Three charges in a plane, odd under reflection: finding a lower bound with a short, complete proof

Particles 1 and 2 move in the xy plane with masses 1 and 2 and charges −1 and −1, around a fixed particle 3 of charge 1.5. The distances of 1 and 2 from 3 are a and b, and from each other u. Throughout, ∇² stands for Σ∇ᵢ²/mᵢ and ∇f·∇g for Σ∇ᵢf·∇ᵢg/mᵢ, summed over the moving particles. E is the lowest level with orbital angular momentum 0 whose spatial wave function is odd under y → −y. In units with ħ = 1, in which the Coulomb energy of unit charges at unit distance is 1,
  H = −∇²/2 + V, with V = −3/(2a) − 3/(2b) + 1/u.
A large variational calculation gives E ≈ −1.07007 (computed), and the continuum for this symmetry starts at −1 (the symmetry rules out s orbitals). The task is to prove a lower bound without a basis set.

The configurations are |a − b| ≤ u ≤ a + b. The cosines of the triangle's angles at 1, 2 and 3 are c₁ = (a² + u² − b²)/(2au), c₂ = (b² + u² − a²)/(2bu) and c = (a² + b² − u²)/(2ab). The Cartesian coordinates x₁, y₁, x₂, y₂ are measured from 3. The lowest state is unique and has no nodes beyond those that its symmetry forces, so it is χ times a function of a, b and u, where χ = x₁y₂ − y₁x₂. As ∇²χ = 0, ∇²(χf) = χΔf, where Δf = ∇²f + 2∇χ·∇f/χ. Then
  |∇a|² = 1, |∇b|² = 1/2, |∇u|² = 3/2, ∇a·∇b = 0, ∇a·∇u = c₁, ∇b·∇u = c₂/2, Δa = 3/a, Δb = 3/(2b), Δu = 9/(2u).

The local energy of φ = χ exp(−S) is
  W = Hφ/φ = V + ΔS/2 − |∇S|²/2.
For any state ψ of this form, integration by parts gives ⟨ψ|H − W|ψ⟩ = ∫|∇ψ − ψ∇φ/φ|²/2 ≥ 0, so E ≥ inf W (Barta's inequality). Here S must be finite inside the region. It may have cusps, but no kink across a surface, which would add a delta function to W. To be checked by hand, the proof must be short, so allow at most 50 terms in the numerator of W minus a constant, as one fraction in a, b and u. Limits are for ε → 0⁺. Proved bounds are rounded outwards.

A beam search adds simple terms to S one at a time, within that limit, with constants sized from the variational calculation. At each step it keeps up to three forms of S, judged by their gap to the computed E and the length of the numerator, and in all it tries about 100. The steps below retrace the start of the winning form, and show in hindsight that all but the last fall short of the final bound. Each new term is compared with others that are picked afterwards, from those that do clearly worse, or from the best few of those that are too long for the search.

Start with S = αa + βb, for which
  W = 3(α − 1)/(2a) + 3(β − 2)/(4b) + 1/u − α²/2 − β²/4.
A search over simple configurations finds a few that bound inf W from above.
  At a = 1, b = ε, u = 1 + ε (particle 2 at 3, in line on opposite sides of 3), εW tends to C₁ = 3β/4 − 3/2, which must not be negative.
  At a = 1, b = 1/ε, u = 1/ε + 1 (particle 2 far away, in line on opposite sides of 3), W tends to W₁ = −α²/2 − β²/4 + 3α/2 − 3/2.
So inf W ≤ W₁ + 4C₁/3 = −α²/2 − β²/4 + 3α/2 + β − 7/2 = −11/8 − (2α − 3)²/8 − (β − 2)²/4. Whatever the coefficients, that is at most −1.37.

Some candidates for a term γf, with all the coefficients optimized (computed):
  f | terms in the numerator | best γ | inf W
  (u − a)/(2 + b) | 47 | no gain (meaning under about 1% of what is left to gain)
  a²/(5 + a + b + u) | 92 | no gain
  ab/(a + b) | 16 | 0.30 | −1.28
Another candidate within the limit, ab/(a + b + u), does better at this step. But the winning form has f = ab/(a + b), for which Δf = 3a/(2b(a + b)) + 3b/(a(a + b)) − 5a/(2(a + b)²) − 5b/(a + b)² + 3ab/(a + b)³, so that S = αa + βb + γab/(a + b).
The winning form has one more term, ln(5 + a + b), which raises inf W to about −1.18 (computed). But no short proof is found beyond this step, so stop here.
This step's optimum has α ≈ 0.745, β ≈ 1.70 and γ ≈ 0.303. To leave room to round the coefficients, aim for E ≥ −1.3.

Round the coefficients to fractions one at a time, optimizing the rest again. Repeat with larger denominators, and keep the shortest proof found. With S = 3a/4 + 17b/10 + 3ab/(10(a + b)),
  ∂S/∂a = 3/4 + 3b/(10(a + b)) − 3ab/(10(a + b)²) = 3(5a² + 10ab + 7b²)/(20(a + b)²)
  ∂S/∂b = 17/10 + 3a/(10(a + b)) − 3ab/(10(a + b)²) = (20a² + 34ab + 17b²)/(10(a + b)²)
  ∂S/∂u = 0
  ΔS = 9/(4a) + 51/(20b) + 9a/(20b(a + b)) + 9b/(10a(a + b)) − 3a/(4(a + b)²) − 3b/(2(a + b)²) + 9ab/(10(a + b)³)
Multiply W + 1.3 by D = 800abu(a + b)⁴, which is positive, one part at a time:
  D(V + 1.3) = 800a⁵b − 1200a⁵u + 3200a⁴b² − 6000a⁴bu + 4800a³b³ − 12000a³b²u + 3200a²b⁴ − 12000a²b³u + 800ab⁵ − 6000ab⁴u − 1200b⁵u + 1040a⁵bu + 4160a⁴b²u + 6240a³b³u + 4160a²b⁴u + 1040ab⁵u
  DΔS/2 = 1200a⁵u + 5220a⁴bu + 9780a³b²u + 9600a²b³u + 5100ab⁴u + 1260b⁵u
  D|∇S|²/2 = 9abu(5a² + 10ab + 7b²)² + 2abu(20a² + 34ab + 17b²)²
    = 1025a⁵bu + 3620a⁴b²u + 5202a³b³u + 3572a²b⁴u + 1019ab⁵u
  N = D(W + 1.3) = 800a⁵b + 3200a⁴b² − 780a⁴bu + 4800a³b³ − 2220a³b²u + 3200a²b⁴ − 2400a²b³u + 800ab⁵ − 900ab⁴u + 60b⁵u + 15a⁵bu + 540a⁴b²u + 1038a³b³u + 588a²b⁴u + 21ab⁵u
Take out squares, and factors that can't be negative in any configuration:
  N = 3b³u(4b − 5a)² + 20ab³(b − 2a)² + 15ab(52a³ + 148a²b + 165ab² + 52b³)(a + b − u) + 20a⁵b + 200a⁴b² + 25a³b³ + 25a²b⁴ + 12b⁵u + 15a⁵bu + 540a⁴b²u + 1038a³b³u + 588a²b⁴u + 21ab⁵u
In the final forms, every term is a product of squares and of factors that are nonnegative in the allowed ranges, so W ≥ −1.3 everywhere, and E ≥ −1.3.